Rotating before bounding: a compass model on a bow tie

Each site has a spin ½ with Pauli matrices X, Y, Z, and a string is a product of these. Enclose the lowest eigenvalue E₀ of
  (a) H = −Z₁Z₂ − X₁X₃ − X₂X₃ − Z₃Z₄ − Y₃Y₅ − X₄X₅
  (b) H = Z₁Z₂ + 2X₁X₃ + 2X₂X₃ + 2Y₃Y₄ + 2Z₃Z₅ + X₄X₅
  (c) H = −X₁X₂ − 2Z₁Z₃ − 2Z₂Z₃ − 4X₃X₄ − 4Y₃Y₅ − X₄X₅

Bounds, including intermediate ones, are rounded outwards (lower ones down, upper ones up). Percentages come from the rounded numbers as printed.

(a) A sum Σ aP of mutually anticommuting strings squares to Σ a², so it is at least −√(Σ a²). Splitting the terms into such groups,
  −Z₁Z₂ − X₁X₃ ≥ −√(1 + 1) = −√2
  −Z₃Z₄ − X₄X₅ − Y₃Y₅ ≥ −√(1 + 1 + 1) = −√3
  −X₂X₃ ≥ −1
and E₀ ≥ −1 − √2 − √3 ≥ −4.1463.

A unitary U = exp(iθG/2) keeps the spectrum but changes this bound, so G and θ can be chosen to improve it. A string P that anticommutes with G becomes U†PU = cP + i·sPG, where c = cos θ and s = sin θ. G = Z₃Y₄X₅ with c = 0.6, s = 0.8 sends
  −X₁X₃ → −0.6X₁X₃ − 0.8X₁Y₃Y₄X₅, −X₂X₃ → −0.6X₂X₃ − 0.8X₂Y₃Y₄X₅, −Z₃Z₄ → −0.6Z₃Z₄ − 0.8X₄X₅, −X₄X₅ → −0.6X₄X₅ + 0.8Z₃Z₄
and gives H′ = −Z₁Z₂ − 0.6X₁X₃ − 0.8X₁Y₃Y₄X₅ − 0.6X₂X₃ − 0.8X₂Y₃Y₄X₅ + 0.2Z₃Z₄ − 1.4X₄X₅ − Y₃Y₅.
G = X₁Z₃Y₅ with c = 0.96, s = 0.28 sends
  −Z₁Z₂ → −0.96Z₁Z₂ + 0.28Y₁Z₂Z₃Y₅, −0.6X₁X₃ → −0.576X₁X₃ − 0.168Y₃Y₅, −0.6X₂X₃ → −0.576X₂X₃ − 0.168X₁X₂Y₃Y₅, −1.4X₄X₅ → −1.344X₄X₅ + 0.392X₁Z₃X₄Z₅, −Y₃Y₅ → −0.96Y₃Y₅ + 0.28X₁X₃
and gives H″ = −0.96Z₁Z₂ + 0.28Y₁Z₂Z₃Y₅ − 0.296X₁X₃ − 1.128Y₃Y₅ − 0.8X₁Y₃Y₄X₅ − 0.576X₂X₃ − 0.168X₁X₂Y₃Y₅ − 0.8X₂Y₃Y₄X₅ + 0.2Z₃Z₄ − 1.344X₄X₅ + 0.392X₁Z₃X₄Z₅.

Grouping again,
  −0.96Z₁Z₂ − 0.576X₂X₃ − 0.8X₁Y₃Y₄X₅ + 0.392X₁Z₃X₄Z₅ ≥ −1.431
  −0.296X₁X₃ + 0.2Z₃Z₄ − 0.168X₁X₂Y₃Y₅ ≥ −0.395
  −1.344X₄X₅ − 0.8X₂Y₃Y₄X₅ + 0.28Y₁Z₂Z₃Y₅ − 1.128Y₃Y₅ ≥ −1.949
so E₀ ≥ −3.775.

For an upper bound, use the original H and take these blocks side by side (unnormalized, with Z = 1 on ↑):
  5|↑↑⟩ + 3|↑↓⟩ + 3|↓↑⟩ + 5|↓↓⟩ on sites 1 and 2, with ⟨X₁⟩ = ⟨X₂⟩ = 15/17, ⟨Z₁Z₂⟩ = 8/17
  4|↑↑↑⟩ − |↑↓↑⟩ + 3|↑↓↓⟩ + 3|↓↑↑⟩ − |↓↑↓⟩ + 4|↓↓↓⟩ on sites 3, 4 and 5, with ⟨X₃⟩ = ⟨X₄X₅⟩ = 12/13, ⟨Y₃Y₅⟩ = 4/13, ⟨Z₃Z₄⟩ = 3/13
A term's mean is the product of its parts' means in the blocks. This gives ⟨H⟩ = −8/17 − (15/17)·(12/13) − (15/17)·(12/13) − 3/13 − 4/13 − 12/13 = −787/221 ≤ −3.5610.

Hence −3.775 ≤ E₀ ≤ −3.5610, a gap of 6.0% of the trial energy's depth below the spectrum's mean (at 0). Numerically (uncertified) E₀ ≈ −3.6458, so the lower bound has 60% of the slack.

(b) Grouping the terms,
  Z₁Z₂ + 2X₁X₃ ≥ −√(1 + 4) = −√5
  2X₂X₃ + 2Y₃Y₄ + 2Z₃Z₅ ≥ −√(4 + 4 + 4) = −2√3
  X₄X₅ ≥ −1
and E₀ ≥ −1 − 2√3 − √5 ≥ −6.7002.

G = X₁Z₃Y₄ with c = 0.6, s = −0.8 sends
  Z₁Z₂ → 0.6Z₁Z₂ + 0.8Y₁Z₂Z₃Y₄, 2X₁X₃ → 1.2X₁X₃ − 1.6Y₃Y₄, 2X₂X₃ → 1.2X₂X₃ − 1.6X₁X₂Y₃Y₄, 2Y₃Y₄ → 1.2Y₃Y₄ + 1.6X₁X₃, X₄X₅ → 0.6X₄X₅ + 0.8X₁Z₃Z₄X₅
and gives H′ = 0.6Z₁Z₂ + 0.8Y₁Z₂Z₃Y₄ + 2.8X₁X₃ − 0.4Y₃Y₄ + 1.2X₂X₃ − 1.6X₁X₂Y₃Y₄ + 2Z₃Z₅ + 0.6X₄X₅ + 0.8X₁Z₃Z₄X₅.

Grouping again,
  0.6Z₁Z₂ + 1.2X₂X₃ + 0.8X₁Z₃Z₄X₅ ≥ −1.563
  2.8X₁X₃ − 1.6X₁X₂Y₃Y₄ + 2Z₃Z₅ ≥ −3.795
  0.8Y₁Z₂Z₃Y₄ − 0.4Y₃Y₄ + 0.6X₄X₅ ≥ −1.078
so E₀ ≥ −6.436.

For an upper bound, use the original H and take these blocks side by side:
  3|↑↑⟩ − 4|↑↓⟩ − 4|↓↑⟩ + 3|↓↓⟩ on sites 1 and 2, with ⟨X₁⟩ = ⟨X₂⟩ = −24/25, ⟨Z₁Z₂⟩ = −7/25
  |↑↑↑⟩ + 6|↑↑↓⟩ − 5|↑↓↑⟩ − 4|↑↓↓⟩ + 4|↓↑↑⟩ + 5|↓↑↓⟩ − 6|↓↓↑⟩ − |↓↓↓⟩ on sites 3, 4 and 5, with ⟨X₃⟩ = 34/39, ⟨Y₃Y₄⟩ = −14/39, ⟨Z₃Z₅⟩ = −1/3, ⟨X₄X₅⟩ = −34/39
This gives ⟨H⟩ = −7/25 + 2·(−24/25)·(34/39) + 2·(−24/25)·(34/39) + 2·(−14/39) + 2·(−1/3) − 34/39 = −5737/975 ≤ −5.8841.

Hence −6.436 ≤ E₀ ≤ −5.8841, a gap of 9.4% of the trial energy's depth below the spectrum's mean (at 0). Numerically E₀ ≈ −6.0000, so the lower bound has 79% of the slack.

(c) Grouping the terms,
  −X₁X₂ − 2Z₁Z₃ ≥ −√(1 + 4) = −√5
  −2Z₂Z₃ − 4X₃X₄ − 4Y₃Y₅ ≥ −√(4 + 16 + 16) = −6
  −X₄X₅ ≥ −1
and E₀ ≥ −7 − √5 ≥ −9.2361.

G = Z₁X₃Y₅ with c = 0.96, s = −0.28 sends
  −X₁X₂ → −0.96X₁X₂ + 0.28Y₁X₂X₃Y₅, −2Z₁Z₃ → −1.92Z₁Z₃ − 0.56Y₃Y₅, −2Z₂Z₃ → −1.92Z₂Z₃ − 0.56Z₁Z₂Y₃Y₅, −4Y₃Y₅ → −3.84Y₃Y₅ + 1.12Z₁Z₃, −X₄X₅ → −0.96X₄X₅ − 0.28Z₁X₃X₄Z₅
and gives H′ = −0.96X₁X₂ + 0.28Y₁X₂X₃Y₅ − 0.8Z₁Z₃ − 4.4Y₃Y₅ − 1.92Z₂Z₃ − 0.56Z₁Z₂Y₃Y₅ − 4X₃X₄ − 0.96X₄X₅ − 0.28Z₁X₃X₄Z₅.

Grouping again,
  −0.96X₁X₂ − 0.8Z₁Z₃ − 0.28Z₁X₃X₄Z₅ ≥ −1.281
  −1.92Z₂Z₃ − 4X₃X₄ − 4.4Y₃Y₅ ≥ −6.249
  −0.96X₄X₅ + 0.28Y₁X₂X₃Y₅ − 0.56Z₁Z₂Y₃Y₅ ≥ −1.147
so E₀ ≥ −8.677.

For an upper bound, use the original H and take these blocks side by side:
  |↑↑⟩ + 5|↓↓⟩ on sites 1 and 2, with ⟨Z₁⟩ = ⟨Z₂⟩ = −12/13, ⟨X₁X₂⟩ = 5/13
  4|↑↑↓⟩ + |↑↓↑⟩ + 6|↓↑↑⟩ + 5|↓↓↓⟩ on sites 3, 4 and 5, with ⟨Z₃⟩ = −22/39, ⟨X₃X₄⟩ = 2/3, ⟨Y₃Y₅⟩ = 19/39, ⟨X₄X₅⟩ = 34/39
This gives ⟨H⟩ = −5/13 − 2·(−12/13)·(−22/39) − 2·(−12/13)·(−22/39) − 4·(2/3) − 4·(19/39) − 34/39 = −4033/507 ≤ −7.9546.

Hence −8.677 ≤ E₀ ≤ −7.9546, a gap of 9.1% of the trial energy's depth below the spectrum's mean (at 0). Numerically E₀ ≈ −8.5498, so the upper bound has 82% of the slack.